Three proposed lower bounds for one electron and charges 5 and 3/2 at R = 0.66

In atomic units and in the continuum, h = −∇²/2 − 5/r₁ − 3/(2r₂), with the centres fixed 0.66 apart. E is its lowest level.
Test these claims.
(a) The 1s orbital of the first centre is that atom's exact ground state, so perturbing it to first order gives E ≥ −25/2 − (3/2)·(1 − 4.3·e^(−6.6))/0.66.
(b) Each centre binds the electron by at most its own 1s energy, so E ≥ −25/2 − 9/8.
(c) Give the centres 1/2 and 1/2 of the kinetic energy: E ≥ −(25/2)/(1/2) − (9/8)/(1/2).

Final and intermediate bounds are rounded outwards (lower ones down, upper ones up) unless marked otherwise, with their coefficients and those of P rounded in the safe direction. Gaps come from the printed bounds.

1. A bound that holds. Put ξ = (r₁ + r₂)/0.66, η = (r₂ − r₁)/0.66, x = (1 − η)/2 and ψ = (ξ + c)^σ·e^(βη − pξ)P(x), with σ = 4.29/(2p) − 1. Then hψ/ψ + 2p²/0.66² = (GP/P − f)/(2r₁r₂), where y = 1/(ξ + c),
f = σ[2pc + σ + 1 − 2(p(c² − 1) + cσ)y + (σ − 1)(c² − 1)y²] and GP = x(1 − x)(4(p² − β²)P + 4βP′ − P″) + (1 − 2x)((2β − 2.31)P − P′).
By Barta's inequality, P > 0 and GP ≥ P·max f prove that h is at least −2p²/R², with R the distance between the centres. P comes from the power series, and a polynomial is nonnegative on [0, 1] if its coefficients' running sums are.
At p = 1.81, σ = 4.29/3.62 − 1 ≈ 0.18508, and c = 0.96 gives f ≤ 0.863 − 0.013y + 0.012y² ≤ 0.863 for 0 < y ≤ 1/1.96.
With β = 1.2, P = 1 − 0.78x + 0.61x² − 0.02x³ + 0.23x⁴ has GP − 0.863P = 0.007 + 0.02334x + 0.035838x² + 0.050376x³ + 4.502838x⁴ − 2.6213x⁵ − 1.689212x⁶, with running sums 0.007, 0.03034, 0.066178, 0.116554, 4.619392, 1.998092, 0.30888.
So E ≥ −2·1.81²/0.66² ≥ −15.042.

2. A trial state. Take e^(−1.7ξ)Y with Y = 1 + 1.4η + 1.4η² + 0.7η³. The volume element is (ξ² − η²)dξ dη. So for charges Z₁ and Z₂ and a decay rate w in ξ, ⟨h⟩ = 2⟨w²(ξ² − 1) + (1 − η²)Y′²/Y² − R(Z₁ + Z₂)ξ − R(Z₁ − Z₂)η⟩/(R²⟨ξ² − η²⟩), with separate averages over ξ and η. The weight e^(−3.4ξ) on ξ > 1 gives ⟨ξ⟩ = 22/17 and ⟨ξ²⟩ = 509/289. Also
Y² = 1 + 2.8η + 4.76η² + 5.32η³ + 3.92η⁴ + 1.96η⁵ + 0.49η⁶ and (1 − η²)Y′² = 1.96 + 7.84η + 11.76η² + 3.92η³ − 9.31η⁴ − 11.76η⁵ − 4.41η⁶.
The weight Y² has mean 5161/1500 on |η| < 1, and gives ⟨η⟩ = 3416/5161, ⟨η²⟩ = 8549/15483 and ⟨(1 − η²)Y′²/Y²⟩ = 5082/5161. So
⟨h⟩ ≈ 2(1.7²·0.76125 + 0.984693 − 4.29·1.29412 − 2.31·0.661887)/(0.66²(1.76125 − 0.552154)), and ⟨h⟩ ≤ −14.794.

3. The claims.
(a) comes to −14.760 (rounded down), and is false: the trial state lies at least 0.034 below it. E is concave in the second charge, so its tangent is an upper bound.
(b) comes to −13.625, and is false: the trial state lies at least 1.169 below it. Each 1s energy uses the whole kinetic energy, and h has it only once.
(c) comes to −27.25, and is sound. The best share for the first is 10/13, which gives −169/8.

Result: −15.042 ≤ E ≤ −14.794. Relative to the trial state's total binding, 14.794, the gaps are 1.7% (local energy) and 84.2% (claim (c)).